Lower bounds from smaller clusters, for charges (−1, −1, +2, +1, −2) of masses (3, 3, 1.5, 1, 1)

Five point charges move in continuous three-dimensional space, with H = Σ pᵢ²/2mᵢ + Σᵢ<ⱼ qᵢqⱼ/rᵢⱼ and ħ = 1. Particles 1 to 5 have charges −1, −1, +2, +1, −2 and masses 3, 3, 1.5, 1, 1. E is the bottom of the spectrum, at zero total momentum, with identical particles symmetric in space. Labels such as 13 name groups of particles. Bound E by splitting H.

Bounds are rounded outwards (lower ones down, upper ones up), with each ν in the sums over pairs rounded down. Gaps, and percentages of them, come from the printed numbers.

If H is split into pieces, E is at least the sum of their ground energies. An attraction −g/r with kinetic energy νk²/2, where the momentum k is conjugate to the separation, has the ground energy −g²/(2ν). An isolated pair has ν = 1/mᵢ + 1/mⱼ:
attracting pairs | g | ν | energy alone
13, 23 | 2 | 1 | −2
14, 24 | 1 | 4/3 | −0.375
35 | 4 | 5/3 | −4.8
45 | 2 | 2 | −1

Drop the repulsions (12, 15, 25, 34) and divide each particle's kinetic energy equally among its attractions. Rounded down, the pairs get ν₁₃ = ν₂₃ = 7/18; ν₁₄ = ν₂₄ = 0.5; ν₃₅ = 13/18; ν₄₅ = 5/6, so E ≥ −½[2 × 4/(7/18) + 2 × 1/0.5 + 16/(13/18) + 4/(5/6)] ≥ −25.763. Better, particle 1 gives 0.83 to 13 and 0.17 to 14; 2 gives 0.83 to 23 and 0.17 to 24; 3 gives 0.42 to 13, 0.41 to 23 and 0.17 to 35; 4 gives 0.22 to 14, 0.22 to 24 and 0.56 to 45; 5 gives all to 35. Then ν₁₃ = 0.5566; ν₁₄ = ν₂₄ = 0.2766; ν₂₃ = 0.55; ν₃₅ = 1.113; ν₄₅ = 0.56, and E ≥ −½[4/0.5566 + 2 × 1/0.2766 + 4/0.55 + 16/1.113 + 4/0.56] ≥ −21.605.

At zero total momentum p₁ can be eliminated, and any combination Σcₙpₙ with cⱼ − cᵢ = 1 (and c₁ = 0) is conjugate to the separation of i and j. A semidefinite program picks
k₁₃ = 0.62p₂ + p₃ + 0.509p₄ + 0.713p₅, ν₁₃ = 0.726
k₁₄ = 0.33p₂ + 0.271p₃ + p₄ + 0.345p₅, ν₁₄ = 0.497
k₂₃ = −0.62p₂ + 0.38p₃ − 0.11p₄ + 0.093p₅, ν₂₃ = 0.726
k₂₄ = −0.33p₂ − 0.059p₃ + 0.67p₄ + 0.015p₅, ν₂₄ = 0.497
k₃₅ = −0.286p₃ + 0.139p₄ + 0.714p₅, ν₃₅ = 1.454
k₄₅ = 0.101p₃ − 0.612p₄ + 0.388p₅, ν₄₅ = 1.029
To three decimals, Σνk² is 0.666p₂² + 0.998p₃² + 1.33p₄² + 1.331p₅² + 0.666p₂·p₃ + 0.665p₂·p₄ + 0.666p₂·p₅ + 0.666p₃·p₄ + 0.665p₃·p₅ + 0.665p₄·p₅, and twice the kinetic energy is 0.667p₂² + p₃² + 1.333p₄² + 1.333p₅² + 0.667p₂·p₃ + 0.667p₂·p₄ + 0.667p₂·p₅ + 0.667p₃·p₄ + 0.667p₃·p₅ + 0.667p₄·p₅. Unrounded, the latter minus the former is positive semidefinite. So E ≥ −½[2 × 4/0.726 + 2 × 1/0.497 + 16/1.454 + 4/1.029] ≥ −14.968.

A triple can also keep part of a repulsion. Each takes a positive part of the kinetic form, which fixes its three ν (rounded here, with their shares of the isolated values; the rest of each is spent in triples that lack that pair). Its energy is at least inf (hφ)/φ for its Hamiltonian h and any φ > 0 (Barta). Here log φ is a polynomial of 255 terms in compactified distances, and Bernstein expansions verify the infimum. With optimized shares:
134 (and likewise 234): potential −0.14/r₁₃ − 0.19/r₁₄ + 0.2/r₃₄, with ν₁₃ = 0.07734 (7.7%), ν₁₄ = 0.14110 (11%), ν₃₄ = 0.01319 (0.79%). Its pair 14 alone would have −0.1279, and the triple is above −0.1290.
123: potential −0.28/r₁₃ − 0.28/r₂₃ + 0.34/r₁₂, with ν₁₃ = 0.1427 (14%), ν₂₃ = 0.1427 (14%), ν₁₂ = 0.0009 (0.14%). Its pair 13 alone would have −0.2747, and the triple is above −0.2762.
135 (and likewise 235): potential −1.58/r₁₃ − 1.46/r₃₅ + 1.7/r₁₅, with ν₁₃ = 0.6755 (68%), ν₃₅ = 0.5768 (35%), ν₁₅ = 0.2470 (19%). Its pair 35 alone would have −1.848, and the triple is above −1.8693.
124: potential −0.57/r₁₄ − 0.57/r₂₄ + 0.66/r₁₂, with ν₁₄ = 0.5270 (40%), ν₂₄ = 0.5270 (40%), ν₁₂ < 0.0001. Its pair 14 alone would have −0.3083, and the triple is above −0.3279.
145 (and likewise 245): potential −0.24/r₁₄ − 0.24/r₄₅ + 0.3/r₁₅, with ν₁₄ = 0.2143 (16%), ν₄₅ = 0.2143 (11%), ν₁₅ < 0.0001. Its pair 45 alone would have −0.1344, and the triple is above −0.1355.
345: potential −1.08/r₃₅ − 1.52/r₄₅ + 1.6/r₃₄, with ν₃₅ = 0.5055 (30%), ν₄₅ = 1.0012 (50%), ν₃₄ = 0.1110 (6.7%). Its pair 45 alone would have −1.154, and the triple is above −1.1647.
So E ≥ −2 × 0.1290 − 0.2762 − 2 × 1.8693 − 0.3279 − 2 × 0.1355 − 1.1647 ≥ −6.037.

From above, 300 correlated Gaussians give E ≤ −5.207, in ball arithmetic. Relative to that energy:
pieces | E ≥ | gap | seconds
pairs, equal shares | −25.763 | 395% | –
pairs, tuned shares | −21.605 | 315% | –
pairs, mixed momenta | −14.968 | 187% | 0.03
triples | −6.037 | 16% | 140
Thus −6.037 ≤ E ≤ −5.207, from the row for triples. Triples close 91% of the gap that pairs leave.

The rest is uncertified. The triples' own trial energies add up to −5.972, so up to about 7.8% of their gap comes from bounding them, and the rest from the splitting. With the repulsions dropped, the best triples would give about −14.6. In the Gaussian state the repulsion is 0.295 (12), 1.36 (15, 25) and 0.652 (34), or 24% of the pairs' gap of 9.761. Each triple's mean in that state exceeds its bound. The last column is the loss, relative to |E|, of the best splitting without that triple and its copies.
triple | mean | excess, over all copies | loss without it
134 (×2) | −0.0619 | 0.1342 | 3.0%
123 | −0.0829 | 0.1933 | 4.6%
135 (×2) | −1.7742 | 0.1902 | 59%
124 | −0.2634 | 0.0645 | 6.9%
145 (×2) | −0.0531 | 0.1648 | 4.5%
345 | −1.0831 | 0.0816 | 23%

The relaxations' optimal ⟨1/r⟩, beside the Gaussian state's:
pairs | coupling | pairs' optimum | triples' optimum | Gaussians
12 | +1 | dropped | 0.40 | 0.295
13, 23 | −2 | 2.75 | 1.2 | 0.381
14, 24 | −1 | 2.01 | 0.80 | 0.554
15, 25 | +2 | dropped | 0.34 | 0.341
34 | +2 | dropped | 0.34 | 0.326
35 | −4 | 2.75 | 1.6 | 2.36
45 | −2 | 1.94 | 0.73 | 0.336